Sums of squares for a spin-½ chain with XXZ, ZXX and ZZ terms

Each site n ∈ ℤ has a spin ½, with Pauli matrices Xₙ, Yₙ, Zₙ, and

H = Σₙ [−XₙXₙ₊₁Zₙ₊₂ − ZₙXₙ₊₁Xₙ₊₂ + 1.5 ZₙZₙ₊₁].

Bound the ground-state energy per site, e, by writing H as a constant plus squares.

Bounds are rounded outwards (lower ones down, upper ones up), but values after ≈ are rounded to the nearest. Gaps come from the printed numbers.

Term by term, e ≥ −3.5. Anticommuting terms do better, with a term shared among its translates where that helps: (−0.5X₁X₂Z₃ + 1.5Z₂Z₃ − 0.5X₃X₄Z₅)² = 2.75 and (−(1/3)Z₁X₂X₃ − (1/3)Z₂X₃X₄ − (1/3)Z₃X₄X₅)² = 1/3, so e ≥ −√2.75 − √(1/3) ≥ −2.236.

A square A†A has a nonnegative mean, and a Pauli string's lies in [−1, 1]. Write ≃ for equality once summed over translates.
A = 4 + 3Z₂Z₃ − 2X₁X₂Z₃ − 2X₃X₄Z₅ has A†A = 33 + 24Z₂Z₃ − 16X₁X₂Z₃ − 16X₃X₄Z₅ ≃ 33 + 24Z₁Z₂ − 32X₁X₂Z₃.
B = 4 + 3Z₃Z₄ − 2Z₁X₂X₃ − 2Z₃X₄X₅ has B†B = 33 + 24Z₃Z₄ − 16Z₁X₂X₃ − 16Z₃X₄X₅ ≃ 33 + 24Z₁Z₂ − 32Z₁X₂X₃.
The summand of H is then ≃ 0.03125 A†A + 0.03125 B†B − 2.0625, so e ≥ −2.0625.

A better choice:
C = 9 + 5Z₁Z₂ + 3iX₂Y₃ − 3X₁X₂Z₃ − 7X₂X₃Z₄ has C†C = 173 + 90Z₁Z₂ + 42Z₃Z₄ − 18X₁X₃ − 54X₁X₂Z₃ + 30Y₁Y₂Z₃ − 30Z₁Y₂Y₃ − 126X₂X₃Z₄ ≃ 173 + 132Z₁Z₂ − 18X₁X₃ − 180X₁X₂Z₃ + 30Y₁Y₂Z₃ − 30Z₁Y₂Y₃.
D = 3 − iY₁X₂ + iY₂X₃ + 2Z₃Z₄ − 2Z₁X₂X₃ − Z₂X₃X₄ − Z₃X₄X₅ has D†D = 21 + 4Z₁Z₂ + 12Z₃Z₄ + 4X₁X₃ − 2X₂X₄ − 12Z₁X₂X₃ − 4Y₂Y₃Z₄ − 6Z₂X₃X₄ + 4Z₂Y₃Y₄ − 6Z₃X₄X₅ − 2Y₁Y₂X₃X₄ + 2Y₂Y₃X₄X₅ ≃ 21 + 16Z₁Z₂ + 2X₁X₃ − 4Y₁Y₂Z₃ − 24Z₁X₂X₃ + 4Z₁Y₂Y₃.
The summand of H is then ≃ (1/180) C†C + (1/24) D†D − 661/360 + (1/10) Z₁Z₂ + (1/60) X₁X₃, so e ≥ −661/360 − 1/10 − 1/60 = −703/360 ≈ −1.9528.

A better choice:
E = 11 − 4iX₁Y₂ − 2iY₁X₂ + 9Z₁Z₂ + 5iX₂Y₃ − 3iY₂X₃ + 4Z₂Z₃ + 2Z₁Z₃ − 8X₂X₃Z₄ has E†E = 340 + 230Z₁Z₂ + 94Z₂Z₃ + 80Z₃Z₄ + 24X₁X₃ − 20Y₁Y₃ + 116Z₁Z₃ − 48Z₂Z₄ − 40X₁X₂Z₃ + 32Y₁Y₂Z₃ − 34Z₁X₂X₃ − 78Z₁Y₂Y₃ − 176X₂X₃Z₄ + 64Y₂Y₃Z₄ − 64X₁Z₂X₃Z₄ ≃ 340 + 404Z₁Z₂ + 24X₁X₃ − 20Y₁Y₃ + 68Z₁Z₃ − 216X₁X₂Z₃ + 96Y₁Y₂Z₃ − 34Z₁X₂X₃ − 78Z₁Y₂Y₃ − 64X₁Z₂X₃Z₄.
F = 3 − iY₁X₂ + iY₂X₃ + 2Z₃Z₄ − 2Z₁X₂X₃ − Z₂X₃X₄ − Z₃X₄X₅ has F†F = 21 + 4Z₁Z₂ + 12Z₃Z₄ + 4X₁X₃ − 2X₂X₄ − 12Z₁X₂X₃ − 4Y₂Y₃Z₄ − 6Z₂X₃X₄ + 4Z₂Y₃Y₄ − 6Z₃X₄X₅ − 2Y₁Y₂X₃X₄ + 2Y₂Y₃X₄X₅ ≃ 21 + 16Z₁Z₂ + 2X₁X₃ − 4Y₁Y₂Z₃ − 24Z₁X₂X₃ + 4Z₁Y₂Y₃.
G = 11 + iX₁Y₂ + 2iY₁X₂ + 6iX₂Y₃ − 5Z₁Z₃ − 6X₁X₂Z₃ − 8X₂X₃Z₄ − 5X₃X₄Z₅ has G†G = 312 + 4Z₁Z₂ + 12Z₂Z₃ + 96Z₃Z₄ − 72X₁X₃ + 24Y₁Y₃ − 86Z₁Z₃ − 152X₁X₂Z₃ + 10Y₁Y₂Z₃ − 60Z₁X₂X₃ − 176X₂X₃Z₄ − 110X₃X₄Z₅ + 16X₁Z₂X₃Z₄ + 60X₂Z₃X₄Z₅ ≃ 312 + 112Z₁Z₂ − 72X₁X₃ + 24Y₁Y₃ − 86Z₁Z₃ − 438X₁X₂Z₃ + 10Y₁Y₂Z₃ − 60Z₁X₂X₃ + 76X₁Z₂X₃Z₄.
J = X₂Y₃ + iZ₂Z₃ + iZ₁Z₃ + iX₂X₃Z₄ has J†J = 4 + 2Z₁Z₂ + 2Z₃Z₄ − 2Z₁X₂X₃ − 2Y₂Y₃Z₄ ≃ 4 + 4Z₁Z₂ − 2Y₁Y₂Z₃ − 2Z₁X₂X₃.
The summand of H is then ≃ 0.00175 E†E + 0.0337 F†F + 0.00142 G†G + 0.024 J†J − 1.84174 − 0.00124 Z₁Z₂ − 0.00716 X₁X₃ + 0.00092 Y₁Y₃ + 0.00312 Z₁Z₃ − 0.00004 X₁X₂Z₃ + 0.0006 Y₁Y₂Z₃ + 0.0015 Z₁X₂X₃ + 0.0017 Z₁Y₂Y₃ + 0.00408 X₁Z₂X₃Z₄, so e ≥ −1.8621, after subtracting the sizes of the leftover strings.

Matrix-product states of bond dimension χ give e ≤ −1.556 (χ = 2), −1.614 (χ = 4), −1.637 (χ = 8) and −1.641 (χ = 16 to 32). From its unrounded means, the best has ⟨E†E⟩ = 17.6, ⟨F†F⟩ = 2.447, ⟨G†G⟩ = 53.8 and ⟨J†J⟩ = 0.28. With their weights these contribute 0.031 + 0.082 + 0.076 + 0.007 = 0.196 to its excess of about 0.221 over −1.8621, and the leftover strings the rest. The best product state found has −1.500, which puts the correlation energy at about 0.141. Gaps to −1.641 below are fractions of that.

A semidefinite program finds the best squares built from all strings, of limited length, in a window of sites, with leftover terms of H bounded by their size:

most factors | most sites spanned | window | strings | e ≥ | gap | time
1 | 1 | 4 | 13 | −3.5 | 13× | 0.01 s
1 | 1 | 12 | 37 | −3.5 | 13× | 0.01 s
2 | 2 | 4 | 40 | −2.016 | 266% | 0.01 s
2 | 2 | 10 | 112 | −1.973 | 235% | 0.04 s
2 | 3 | 6 | 100 | −1.843 | 143% | 0.04 s
3 | 3 | 4 | 112 | −1.901 | 184% | 0.03 s
3 | 3 | 6 | 208 | −1.745 | 74% | 0.1 s
2 | 3 | 10 | 184 | −1.834 | 137% | 0.1 s
3 | 3 | 8 | 304 | −1.727 | 61% | 0.6 s
3 | 3 | 12 | 496 | −1.720 | 56% | 4 s
3 | 4 | 6 | 397 | −1.733 | 65% | 0.8 s
4 | 4 | 6 | 640 | −1.732 | 65% | 4 s

So −1.720 ≤ e ≤ −1.641. The lower bound comes from the row (3, 3, 12), by a separate certificate that is not printed.

uncertified mean | best row's optimum | trial state
XₙXₙ₊₁Zₙ₊₂ | 0.402 | 0.324
ZₙXₙ₊₁Xₙ₊₂ | 0.402 | 0.324
ZₙZₙ₊₁ | −0.610 | −0.662
XₙXₙ₊₂ | −0.116 | −0.090
YₙYₙ₊₂ | 0.161 | 0.108
ZₙZₙ₊₂ | 0.312 | 0.400
YₙYₙ₊₁Zₙ₊₂ | 0.245 | 0.211
ZₙYₙ₊₁Yₙ₊₂ | 0.245 | 0.211
XₙZₙ₊₁Xₙ₊₂Zₙ₊₃ | 0.003 | 0.009